A quantum dot of 24 unit cubes in four layers

Layer 1:
· · · · ·
· · · · ·
· · · · ·
A · · · ·

Layer 2:
· B · · ·
C D · · ·
· · · · ·
E · F G ·

Layer 3:
H · I J ·
K L M N ·
· · O · ·
P Q R S T

Layer 4:
· · U · ·
· V · · ·
· · · · ·
· W X · ·

Layers are stacked along z, with x to the right and y up the page. Bound the lowest eigenvalue λ of the continuum −∇² in the union of A to X, with ψ = 0 on its surface. How is the kinetic energy shared between the directions?

Bounds, including the ranges in percent, are rounded outwards (lower ones down, upper ones up). Gaps and those ranges come from the printed bounds.

Enlarging the dot lowers λ, so the enclosing 5×4×4 box gives λ ≥ π²(1/25 + 1/16 + 1/16) ≥ 1.628. The ball of the same volume 24, with a radius just under 1.7895, lies lower too (Faber–Krahn), so λ ≥ π²/1.7895² ≥ 3.082. Along a wall-to-wall chord of length ℓ, the kinetic energy is at least π²/ℓ² per unit probability. Summed over the axis-parallel chords through a point, 1/ℓ² is 1/25 + 1/16 + 1/9 = 769/3600 in R; 1/16 + 1/4 + 1/4 = 9/16 in I and K; 1/9 + 1/4 + 1/4 = 11/18 in D; 1/16 + 1/16 + 1 = 9/8 in M; 1/25 + 1/9 + 1 = 259/225 in P; 1/16 + 1/9 + 1 = 169/144 in L; and no less in A, B, C, E, F, G, H, J, N, O, Q, S, T, U, V, W and X. So λ ≥ 769π²/3600 ≥ 2.108.

A plane section, which costs at least its own lowest level (certified separately), can replace two of the chords. Each cube then pays for its section and for the chord normal to it.

normal | sections and their lower bounds | a cheapest cube | λ ≥
x | FIMORUX 7.99; BDLV 9.35; CHK 9.58; AEP 10.96; GS, JN, QW 12.33; T 19.73 | R: 7.99 + π²/25 | 8.38
y | AEFGPQRSTWX 3.53; CDKLMNV 4.30; IJU 9.58; B, H, O 19.73 | R: 3.53 + π²/16 | 4.14
z | HIJKLMNOPQRST 4.30; BCD 9.58; FG, WX 12.33; A, E, U, V 19.73 | L: 4.30 + π²/9 | 5.39

The inscribed 2×1×2 box CDKL gives λ ≤ 3π²/2 ≤ 14.81. A better trial state mixes the normalized ground states of four boxes, each extended by zero: u₁ on FGRS (2×1×2, level 14.81), u₂ on QRWX (2×1×2, level 14.81), u₃ on PQRST (5×1×1, level 20.14) and u₄ on IMOR (1×4×1, level 20.36). Where they overlap, (∫uᵢuⱼ, ∫∇uᵢ·∇uⱼ) is (0.101, 0.500) for u₁u₂; (0.442, 5.64) for u₁u₃ and u₂u₃; (0.0864, 0.481) for u₁u₄ and u₂u₄; (0.135, 1.48) for u₃u₄. These are rounded to the safe side, and ψ = 10u₁ + 10u₂ + u₃ + 2u₄ has ∫ψ² ≥ 250.332 and ∫|∇ψ|² ≤ 3433.58, so λ ≤ 13.72.

Hersch's method gives each shared face its own number p, and adds p∫ψ² over that face to the energy on one side and −p∫ψ² on the other, which changes nothing in total. Each cube then separates into intervals with these Robin coefficients at their ends (∞ at walls), and λ is at least the lowest cube's level. The table gives each interval's two coefficients and its ground state, with rounded constants and coordinates measured within the cube, and adds up the exact levels, each rounded down.

cube | x ends: ground state | y | z | level ≥
A | (∞, ∞): sin(πx) | (∞, ∞): sin(πy) | (∞, −2.9): sinh(2.88z) | 9.86 + 9.86 − 8.31 = 11.41
B | (∞, ∞): sin(πx) | (−2.9, ∞): sinh(2.88(1−y)) | (∞, ∞): sin(πz) | 9.86 − 8.31 + 9.86 = 11.41
C | (∞, −1.1): sinh(0.553x) | (∞, ∞): sin(πy) | (∞, −0.4): sin(1.26z) | −0.31 + 9.86 + 1.59 = 11.14
D | (1.1, ∞): sin(2.06(1−x)) | (∞, 2.9): sin(2.44y) | (∞, −0.6): sin(1.05z) | 4.24 + 5.96 + 1.10 = 11.30
E | (∞, ∞): sin(πx) | (∞, ∞): sin(πy) | (2.9, −2.9): exp(2.9z) | 9.86 + 9.86 − 8.41 = 11.31
F | (∞, 0.7): sin(1.92x) | (∞, ∞): sin(πy) | (∞, −1.7): sinh(1.55z) | 3.68 + 9.86 − 2.42 = 11.12
G | (−0.7, ∞): sin(0.921(1−x)) | (∞, ∞): sin(πy) | (∞, −0.8): sin(0.759z) | 0.84 + 9.86 + 0.57 = 11.27
H | (∞, ∞): sin(πx) | (−2.9, ∞): sinh(2.88(1−y)) | (∞, ∞): sin(πz) | 9.86 − 8.31 + 9.86 = 11.41
I | (∞, 1): sin(2.03x) | (−0.6, ∞): sin(1.05(1−y)) | (∞, 2.9): sin(2.44z) | 4.11 + 1.10 + 5.96 = 11.17
J | (−1, ∞): (1−x) | (−0.5, ∞): sin(1.17(1−y)) | (∞, ∞): sin(πz) | 1.35 + 9.86 = 11.21
K | (∞, −0.2): sin(1.43x) | (∞, 2.9): sin(2.44y) | (0.4, ∞): sin(1.79(1−z)) | 2.05 + 5.96 + 3.20 = 11.21
L | (0.2, −0.8): cosh(0.968x + 0.21) | (∞, ∞): sin(πy) | (0.6, 2.9): sin(1.48(1−z) + 0.47) | −0.94 + 9.86 + 2.19 = 11.11
M | (0.8, 1.6): cos(1.38x − 0.52) | (−0.7, 0.6): cosh(0.733(1−y) + 1.2) | (∞, ∞): sin(πz) | 1.91 − 0.54 + 9.86 = 11.23
N | (−1.6, ∞): sinh(1.43(1−x)) | (∞, 0.5): sin(1.84y) | (∞, ∞): sin(πz) | −2.04 + 3.37 + 9.86 = 11.19
O | (∞, ∞): sin(πx) | (−2.9, 0.7): cosh(2.91(1−y) + 0.25) | (∞, ∞): sin(πz) | 9.86 − 8.48 + 9.86 = 11.24
P | (∞, −2.2): sinh(2.14x) | (∞, ∞): sin(πy) | (2.9, ∞): sin(2.44(1−z)) | −4.58 + 9.86 + 5.96 = 11.24
Q | (2.2, −1.6): sinh(1.58x + 0.90) | (∞, ∞): sin(πy) | (∞, 0.8): sin(1.96z) | −2.49 + 9.86 + 3.83 = 11.20
R | (1.6, 1.6): cos(1.58x − 0.79) | (∞, 2.9): sin(2.44y) | (1.7, 1.7): cos(1.62z − 0.81) | 2.50 + 5.96 + 2.62 = 11.08
S | (−1.6, 2.9): sinh(1.56(1−x) + 0.60) | (∞, ∞): sin(πy) | (0.8, ∞): sin(1.96(1−z)) | −2.43 + 9.86 + 3.83 = 11.26
T | (−2.9, ∞): sinh(2.88(1−x)) | (∞, ∞): sin(πy) | (∞, ∞): sin(πz) | −8.31 + 9.86 + 9.86 = 11.41
U | (∞, ∞): sin(πx) | (∞, ∞): sin(πy) | (−2.9, ∞): sinh(2.88(1−z)) | 9.86 + 9.86 − 8.31 = 11.41
V | (∞, ∞): sin(πx) | (∞, ∞): sin(πy) | (−2.9, ∞): sinh(2.88(1−z)) | 9.86 + 9.86 − 8.31 = 11.41
W | (∞, −0.7): sin(0.921x) | (∞, ∞): sin(πy) | (−0.8, ∞): sin(0.759(1−z)) | 0.84 + 9.86 + 0.57 = 11.27
X | (0.7, ∞): sin(1.92(1−x)) | (∞, ∞): sin(πy) | (−1.7, ∞): sinh(1.55(1−z)) | 3.68 + 9.86 − 2.42 = 11.12

Hence λ ≥ 11.08, set by R, which beats the planes' 8.38. Subdividing tightens this. Each row below uses the optimal p on its grid for the lower bound, and Rayleigh–Ritz with piecewise triquadratic functions for the upper one. Graded parts grow as 1:3:5 from both ends.

parts per side | numbers p | functions | lower | upper | gap/upper | time
1 | 27 | 55 | 11.15 | 12.57 | 11% | 10 ms
2 equal | 396 | 903 | 11.44 | 12.38 | 7.6% | 60 ms
4 equal | 3888 | 9583 | 11.80 | 12.26 | 3.8% | 0.8 s
4 graded | 3888 | 9583 | 11.92 | 12.23 | 2.5% | 1.0 s
6 graded | 13932 | 35255 | 12.05 | 12.21 | 1.3% | 6.2 s

Let T be the ground state's kinetic energy along one axis. Multiplying that term by t is the same as dividing lengths along the axis by √t, and the new level is at most 12.21 + (t − 1)T.

axis | t | lower | upper | hence
x | 0.64 | 11.00 | 11.31 | T ≤ 3.37
x | 1.44 | 12.78 | 13.10 | T ≥ 1.29
y | 0.64 | 9.14 | 9.36 | T ≤ 8.53
y | 1.44 | 14.30 | 14.56 | T ≥ 4.75
z | 0.64 | 10.19 | 10.36 | T ≤ 5.62
z | 1.44 | 12.91 | 13.23 | T ≥ 1.59

With 12.05 ≤ λ ≤ 12.21, T is 10% to 28% of λ along x (the best trial state has 18.2%), 38% to 71% of λ along y (the best trial state has 61.5%) and 13% to 47% of λ along z (the best trial state has 20.3%).